21 spin-polarized electrons in a two-dimensional parabolic dot

N = 21 spin-polarized electrons have H = Σ½(pᵢ² + rᵢ²) + ΣV(rᵢⱼ) on ℝ², in oscillator units, with V = 1/r for each of 210 pair distances r. The ratio of the oscillator length to the effective Bohr radius is thus 1. E is the ground-state energy.

Bounds are rounded outwards (lower ones down, upper ones up), and the constants in the tangent and Onsager bounds in the safe direction. Gaps come from the printed numbers.

Filling shells gives 1 × 1 + 2 × 2 + 3 × 3 + 4 × 4 + 5 × 5 + 6 × 6 = 91 for V = 0, of which 90 is internal. Keeping fractions x of the internal kinetic energy and y of the trap leaves 90√(xy).

Tangent: convexity in r² gives 1/r ≥ 3/(2 × 3.55) − r²/(2 × 3.55³). Over 210 pairs that uses 21 × 1/3.55³ ≤ 0.46940 of the trap, so E ≥ 1 + 90√0.53060 + 315/3.55, at least 155.29.

Pairs: give them 0.05 of the kinetic energy and 0.51 of the trap, as 0.1p²/21 + 0.51r²/42 + 1/r each. Its levels are certified to be at least 0.4479 in odd states. So E ≥ 1 + 90√(0.95 × 0.49) + 210 × 0.4479 ≥ 156.46. Giving them everything, as Hall and Post do, yields 135.10.

Onsager: centre a countercharge 21 on the centre of mass, ρ = 0, with surface density ∝ √(4.6² − ρ²). In the plane its potential is at least 15.75π(1 − ρ²/42.32)/4.6, and its self-energy is 132.3π/4.6. Spreading each electron on a sphere of radius 4.6/√63 costs at most √63/4.6. As field energy is positive, ΣV + 0.50835 × ½Σρᵢ² ≥ 1 × (135.532 − 36.236) up to rounding, so E ≥ 1 + 90√0.49165 + 99.296, at least 163.40.

From above, take the closed-shell determinant at internal frequency Ω. By relative quanta q, with 1/r in units of √(πΩ/2):
q | pairs | ⟨1/r⟩ | product
1 | 8337/128 | 1/2 | 32.566
3 | 2121/32 | 3/8 | 24.855
5 | 3003/64 | 5/16 | 14.663
7 | 777/32 | 35/128 | 6.639
9 | 945/128 | 63/256 | 1.817
The sum is 80.540, so the energy is 1 + 45(Ω + 1/Ω) + 100.942√Ω, and Ω = 0.65 gives E ≤ 180.87.

Relative to the shift 180.87 − 91, the gaps are 28% for the tangent, 27% for pairs and 19% for Onsager, so 163.40 ≤ E ≤ 180.87.

For other N:
N | free | tangent point | tangent bound | radius | Onsager | Ω | upper
10 | 30 | 2.9 | 46.55 | 3.9 | 45.72 | 0.71 | 52.22
20 | 85 | 3.5 | 143.78 | 4.55 | 150.61 | 0.65 | 167.06
22 | 98 | 3.6 | 167.76 | 4.65 | 177.22 | 0.64 | 195.84
42 | 258 | 4.3 | 477.86 | 5.45 | 532.29 | 0.59 | 574.73